Free energy of the Blume–Capel model on a two-dimensional net with coordination 6

The infinite net has sites A, B and C in each cell (x,y). The bonds are A–A(0,1), A–B, A–B(−1,0), A–C, A–C(0,−1), B–B(0,1), B–C, B–C(0,−1), C–C(0,1) and their translates, where a bare letter means cell 0. Each site has a spin σ = +1, 0 or −1. The Boltzmann weight has a factor (1/2)^(σᵢσⱼ) for each bond and (1/5)^(σᵢ²) for each site. Z sums these weights on a box of N sites with free boundaries. Bound p = lim (ln Z)/N, which is −βf per site.

Bounds are rounded outwards (lower ones down, upper ones up). Gaps and percentages come from the printed numbers.

Give the states +, 0, − independent probabilities (1/7, 5/7, 1/7) on every site. By Gibbs–Bogoliubov, p is at least any state's entropy plus its mean log weight, here 0.7963 + (2/7) ln(1/5), so p ≥ 0.3364.

Order the sites by y, then x, then letter, and write the weight as a product of one factor W per site, which depends on that site and on a few earlier ones, its shield. Summing over the last site turns its W into a number R(shield), and so on backwards, so each site multiplies Z by between min R and max R. Moving a positive factor from some sites in one W to their translates in another leaves p unchanged, and can make R more even. Each site is numbered 0, and its shield 1, 2, … is the first k of its list.
A: B(−1,0), C(0,−1), A(0,−1), B(0,−1), C(1,−1), C(−1,0), A(1,−1)
B: A, C(0,−1), B(0,−1), C(1,−1), A(1,−1), B(1,−1), C(−1,0)
C: B, A, C(0,−1), C(−1,0), B(−1,0), C(1,−1), A(−1,0)
Shield states are listed up to reversing all spins.

With nothing moved, only the sites that interact with site 0 matter.
A: W = (1/2)^(σ₀σ₁ + σ₀σ₂ + σ₀σ₃) · (1/5)^(σ₀²), so R(+++) = 1/40 + 1 + 8/5 = 21/8, R(++0) = R(+0+) = R(0++) = 1/20 + 1 + 4/5 = 37/20, R(+0−) = R(+−0) = R(0+−) = R(000) = 2×1/5 + 1 = 7/5, and otherwise R = 3/2.
B: W = (1/2)^(σ₀σ₁ + σ₀σ₂ + σ₀σ₃) · (1/5)^(σ₀²), so R(+++) = 1/40 + 1 + 8/5 = 21/8, R(++0) = R(+0+) = R(0++) = 1/20 + 1 + 4/5 = 37/20, R(+0−) = R(+−0) = R(0+−) = R(000) = 2×1/5 + 1 = 7/5, and otherwise R = 3/2.
C: W = (1/2)^(σ₀σ₁ + σ₀σ₂ + σ₀σ₃) · (1/5)^(σ₀²), so R(+++) = 1/40 + 1 + 8/5 = 21/8, R(++0) = R(+0+) = R(0++) = 1/20 + 1 + 4/5 = 37/20, R(+0−) = R(+−0) = R(0+−) = R(000) = 2×1/5 + 1 = 7/5, and otherwise R = 3/2.
Hence 7/5 × 7/5 × 7/5 ≤ e^(3p) ≤ 21/8 × 21/8 × 21/8, and 0.336 ≤ p ≤ 0.966.

At k = 3, move factors from 1,2 of B to 0,2 of A; 2,3 of B to 0,1 of C; 2,3 of C to 0,2 of A; 1,2 of C to 0,1 of B and 1,3 of C to 0,2 of B.
A: W = (1/2)^(σ₀σ₁ + σ₀σ₂ + σ₀σ₃) · (1/5)^(σ₀²) · (7/6)^(σ₀σ₂) · (6/5)^(σ₀σ₂), so R(+++) = 0.035 + 1 + 1.143 = 2.178, R(++0) = R(0++) = 1.641, R(++−) = R(+−−) = R(0+0) = 1.426, R(+0+) = 1.850, R(+00) = R(00+) = 1.500, R(+0−) = R(000) = 2×0.200 + 1 = 1.400, R(+−+) = 1.631, R(+−0) = R(0+−) = 1.423.
B: W = (1/2)^(σ₀σ₁ + σ₀σ₂ + σ₀σ₃) · (1/5)^(σ₀²) · (6/7)^(−σ₀σ₁ − σ₀σ₂ + σ₁σ₂) · (7/8)^(σ₂σ₃), so R(+++) = 1.657, R(++0) = 1.419, R(++−) = 1.401, R(+0+) = 1.744, R(+00) = R(0+0) = 1.460, R(+0−) = 1.405, R(+−+) = 0.1333 + 1.3333 + 0.5333 ≈ 2.000, R(+−0) = 1.633, R(+−−) = 1.531, R(0++) = 1.526, R(0+−) = 1.605, R(00+) = 1.500, R(000) = 2×0.200 + 1 = 1.400.
C: W = (1/2)^(σ₀σ₁ + σ₀σ₂ + σ₀σ₃) · (1/5)^(σ₀²) · (8/7)^(σ₀σ₁) · (5/6)^(σ₂σ₃) · (6/7)^(σ₁σ₂ + σ₁σ₃), so R(+++) = 1.487, R(++0) = R(+0+) = 1.506, R(++−) = R(+−+) = 0.137 + 1.200 + 0.420 = 1.757, R(+00) = 1.464, R(+0−) = R(+−0) = 1.638, R(+−−) = 1.752, R(0++) = 1.542, R(0+0) = R(00+) = 1.500, R(0+−) = 1.680, R(000) = 2×0.200 + 1 = 1.400.
Hence, rounding outwards, 1.400 × 1.400 × 1.400 ≤ e^(3p) ≤ 2.178 × 2.000 × 1.758, and 0.336 ≤ p ≤ 0.679.

Next, arbitrary moved factors are optimized for each side separately, the lower one by a local search. The upper bound is then the Markov entropy decomposition, which replaces the entropy per site by that of a site given its shield. Gaps are relative to Δ = p − 0.0257, the gain over uniformly random states, which is 0.371 at the midpoint of the best bounds.
k | shield states | p ≥ | p ≤ | gap/Δ | time
3 | 42 | 0.365 | 0.435 | 19% | 0.3 s
4 | 123 | 0.376 | 0.418 | 11% | 0.4 s
5 | 366 | 0.388 | 0.407 | 5.1% | 0.5 s
6 | 1,095 | 0.391 | 0.403 | 3.2% | 2 s
7 | 3,282 | 0.3934 | 0.4008 | 2.0% | 9 s

Adding C(1,−1) for A, A(1,−1) for B and B(−1,0) for C at k = 5 divides the gap by 2.2, while adding C(−1,0) for A, B(1,−1) for B and C(1,−1) for C at k = 6 removes 37% of it. The Bethe approximation, 0.4181, lies 4.7% of Δ above the best upper bound. At k = 5, the upper bound is 0.966 with nothing moved, 0.703 with one-site factors, 0.408 with pairs and 0.407 with triples, as with all factors.

The local distribution that attains the k = 7 upper bound has, uncertified, ⟨σᵢσⱼ⟩ = −0.078 and ⟨σᵢ²⟩ = 0.380, against 0 and 0.286 in the product state. With the weight (1/5)^(σᵢ²) changed to w^(σᵢ²), the bounds on p are these.
w | product state ≥ | k = 5 ≥ | k = 5 ≤
1/15 | 0.124 | 0.1350 | 0.1363
1/8 | 0.223 | 0.2502 | 0.2566
1/6 | 0.287 | 0.328 | 0.341
1/5 | 0.336 | 0.388 | 0.407
1/4 | 0.405 | 0.472 | 0.502
1/3 | 0.529 | 0.601 | 0.649
1/2 | 0.793 | 0.822 | 0.900